Weighted clusters for the spin-1/2 Heisenberg model on a modulated simple cubic lattice, J = (1, 0.3, −0.4, 0.8)

Spins 1/2 sit on an infinite simple cubic lattice with a periodic pattern of couplings. Its 3D cell has four sites (A1 to A4), and A2(−1,0,0) is A2 shifted by (−1,0,0) cells. Each cell's twelve bonds form four symmetry classes:
class 1, J₁ = 1: A1–A4, A2–A3 (making dimers)
class 2, J₂ = 0.3: A1–A2, A1–A2(−1,0,0), A3–A4, A3–A4(1,0,0) (making chains)
class 3, J₃ = −0.4: A1–A3(0,0,−1), A1–A3(−1,0,−1), A2–A4(0,1,0), A2–A4(1,1,0) (making chains)
class 4, J₄ = 0.8: A1–A4(0,1,−1), A2–A3(0,1,−1) (making dimers)
H = Σ J Sᵢ·Sⱼ counts each bond once, with ħ = 1. Bound the ground-state energy per site, e.

Bounds are rounded outwards (lower ones down, upper ones up). Unless stated otherwise, gaps and percentages come from the printed numbers.

Let c₁, c₂, c₃, c₄ be the means of ⟨S·S⟩ over each class. Then e = 0.5 c₁ + 0.3 c₂ − 0.4 c₃ + 0.4 c₄. Adding angular momenta shows −c₃ ≥ −1/4 on a bond, c₁ + c₄ ≥ −1 on a two-arm star (A1, A4, A4(0,1,−1)), c₁ + 2c₂ ≥ −5/4 on a three-arm star (A1, A2, A4, A2(−1,0,0)) and c₁ + c₂ + c₄ ≥ −5/4 on a three-arm star (A1, A2, A4, A4(0,1,−1)). Multiplying by 0.4, 0.3, 0.1 and 0.1 and summing gives e ≥ −0.6500.

Any state bounds e from above. These repeat a unit along the given cell vectors, perhaps with commuting or disjoint gates on top, so that interval arithmetic can evaluate them on the infinite lattice.
optimized unit | repeated by | e ≤
four unentangled spins | (1,0,0) (0,1,0) (0,0,1) | −0.4 + 10⁻⁶
four spins with 12 commuting gates exp(−iθSᶻSᶻ), one a bond, in local axes | (1,0,0) (0,1,0) (0,0,1) | −0.4877
one 16-site cluster | (1,1,0) (1,−1,0) (0,1,−2) | −0.4826
one 16-site cluster joined by three 4-site gates | (1,1,0) (1,−1,0) (0,1,−2) | −0.4918

For Anderson's cluster bound, spread one cell's total couplings, 2 for c₁, 1.2 for c₂, −1.6 for c₃ and 1.6 for c₄, over the matching terms in a cluster, to make an operator W. Averaged over its symmetry copies, ⟨W⟩ = 4e in the ground state, so e ≥ λ/4 for its lowest eigenvalue λ. The weights can be tuned, and other terms added with weights that cancel over equivalent places, since neither changes that average. These are five of 38 clusters tried with tuned weights, each the best trade-off of bound and simplicity in its size range, except III, picked as a weaker contrast:
I, a hexagon with two of its 20 neighbours: A1, A2, A3, A1(0,0,1), A3(−1,0,0), A2(−1,0,0), A4, A4(0,1,−1)
II, a square with six of its 16 neighbours: A1, A2, A1(1,0,0), A3(0,0,−1), A2(0,−1,0), A2(0,0,−1), A4, A4(1,0,0), A4(0,1,−1), A4(1,1,−1)
III, a square with eight of its 16 neighbours: A1, A2, A3(0,1,−1), A4(0,1,−1), A1(0,1,0), A2(0,0,−1), A3(0,0,−1), A4(0,1,0), A1(1,0,0), A2(−1,0,0), A3(−1,1,−1), A4(1,1,−1)
IV, a square with nine of its 16 neighbours: A1, A2, A1(1,0,0), A3(0,0,−1), A2(0,−1,0), A2(0,0,−1), A3, A4, A4(1,0,0), A4(0,1,−1), A4(1,1,−1), A4(0,0,−1), A4(1,0,−1)
V, a square with twelve of its 16 neighbours: A1, A2, A3, A4, A1(0,0,1), A2(0,−1,0), A3(0,0,−1), A4(0,1,0), A1(1,0,0), A2(−1,0,0), A3(−1,0,0), A4(1,0,0), A1(0,−1,1), A2(0,−1,1), A3(0,1,−1), A4(0,1,−1)

The table has certified lower bounds on e, with the number of free weights in brackets. The gap is from a row's best bound to the best trial state's energy, relative to that energy's magnitude, 0.4918.
cluster | sites | bonds by class | equal weights | tuned weights | added pair terms | added four-site terms | gap | seconds
I | 8 | 3+4+2+1 | −0.6697 | −0.5879 (2) | −0.5863 (4) | −0.5859 (12) | 19% | 0.2
II | 10 | 3+2+6+3 | −0.5804 | −0.5644 (4) | −0.5601 (10) | −0.5597 (44) | 14% | 0.5
III | 12 | 2+6+8+4 | −0.7281 | −0.7206 (3) | −0.7206 (5) | −0.7206 (53) | 47% | 0.9
IV | 13 | 4+6+6+3 | −0.5760 | −0.5443 (7) | −0.5358 (22) | not run | 8.9% | 2
V | 16 | 4+8+8+6 | −0.6179 | −0.5510 (5) | −0.5427 (10) | not run | 10% | 14
On IV, tuned weights close 38% of the gap from −0.5760 and added pair terms 10%. The 10 sites of II beat the 12 of III by 0.1609.

Number the sites of IV from 1 to 13. Each row's terms share its weight evenly.
for | terms | equal weight | mean in a ground state of that W | tuned weight
c₁ | 1–8, 3–9 | 1 | −0.447 | 0.88
c₁ | 2–7 | 0.5 | −0.637 | 0.06
c₁ | 4–6 | 0.5 | −0.429 | 1.06
c₂ | 1–2, 2–3 | 0.4 | −0.175 | 0.41
c₂ | 4–12, 4–13 | 0.4 | −0.255 | 0.8
c₂ | 7–8, 7–9 | 0.4 | −0.226 | −0.01
c₃ | 1–4, 3–4 | −8/15 | 0.152 | −2.16
c₃ | 5–8, 5–9 | −8/15 | 0.199 | 0.3
c₃ | 6–10, 6–11 | −8/15 | 0.197 | 0.26
c₄ | 1–10, 3–11 | 16/15 | −0.496 | 0.73
c₄ | 4–5 | 8/15 | −0.449 | 0.87
Equal weights let c₁ be −0.637 on 2–7 but −0.429 on the equivalent 4–6. Tuning gives these two terms the weights 0.060 and 1.1, and both means become −0.484 in a mixture of the tuned W's lowest states. For total Sᶻ = 1/2, 3/2, 5/2, 7/2, 9/2, W's lowest levels are −2.1778, −2.1778, −2.1769, −2.1435, −1.4108, and no other sector goes below the least of them. With these rounded weights, interval Cholesky factorization proves W ≥ −2.1779, so e ≥ −0.5445. The table's −0.5443 comes from a separate certificate, with the weights tuned to seven decimals.

That optimum still tells apart operators that the lattice makes equivalent. Added terms equalize the sets (a), (b) and (c) in turn, each the best of up to four tried, using eight of the 15 further free weights.
set | added terms | mean just before its turn | weight
(a) | S·S on 1–3 | 0.144 | −0.278
(a) | S·S on 8–9 | 0.176 | 0.056
(a) | S·S on 10–11 | 0.203 | 0.064
(a) | S·S on 12–13 | 0.250 | 0.158
(b) | S·S on 1–5, 3–5 | −0.206 | −0.196
(b) | S·S on 1–6, 3–6 | −0.221 | −0.329
(b) | S·S on 4–8, 4–9 | −0.185 | 0.177
(b) | S·S on 4–10, 4–11 | −0.174 | 0.348
(c) | S·S on 1–12, 3–13 | −0.203 | −0.1
(c) | S·S on 2–4 | −0.166 | 0.12
(c) | S·S on 5–7 | −0.219 | −0.02
The eleven earlier weights are now 0.506, 0.03, 1.464, 0.155, 1.066, −0.021, −2.146, 0.229, 0.317, 0.403, 1.197. With this rounding, W ≥ −2.1477, so e ≥ −0.5370, a gain of 0.0075. With unrounded weights, the three steps bring 58.4%, 33.1% and 8.5% of the gain. The table's −0.5358 comes from a separate certificate, with all 22 free weights tuned to seven decimals.

The best lower bound is the table's entry for IV with added pair terms, whose certificate isn't printed. So −0.5358 ≤ e ≤ −0.4918, which is 0.0918 to 0.1358 below the unentangled state's −0.4. Quantum Monte Carlo on 1152 sites at temperature 1/40 gives an uncertified −0.4997 ± 0.0001, 82% of the way from the lower bound to the upper.
uncertified mean | optimum of cluster IV | best trial state | difference × coefficient in e
c₁ | −0.4754 | −0.4347 | 0.0204
c₂ | −0.2416 | −0.2185 | 0.0069
c₃ | 0.1752 | 0.1773 | −0.0008
c₄ | −0.3886 | −0.3451 | 0.0174
The last column adds up to 0.0439, which differs from cluster IV's gap of 0.0440 owing to rounding.

Retuning cluster IV, without added terms, at other values of J₂ gives these bounds, beside its uncertified means:
J₂ | e ≥ | c₁ | c₂ | c₃ | c₄
−0.3 | −0.5430 | −0.49 | 0.20 | 0.17 | −0.43
−0.1 | −0.5058 | −0.52 | 0.17 | 0.16 | −0.41
0.1 | −0.5032 | −0.52 | −0.16 | 0.16 | −0.40
0.5 | −0.6005 | −0.44 | −0.31 | 0.18 | −0.38
0.7 | −0.6669 | −0.40 | −0.35 | 0.19 | −0.36
1.1 | −0.8194 | −0.34 | −0.41 | 0.19 | −0.32
Used as a trial state at another J₂, the original ground state has energy e + (c₂)(J₂ − 0.3), which can't be below that row's bound. Since e ≤ −0.4918, J₂ = 1.1 gives c₂ ≥ (−0.8194 + 0.4918)/0.8 ≥ −0.410 and J₂ = −0.1 gives c₂ ≤ (−0.5058 + 0.4918)/(−0.4) ≤ 0.035.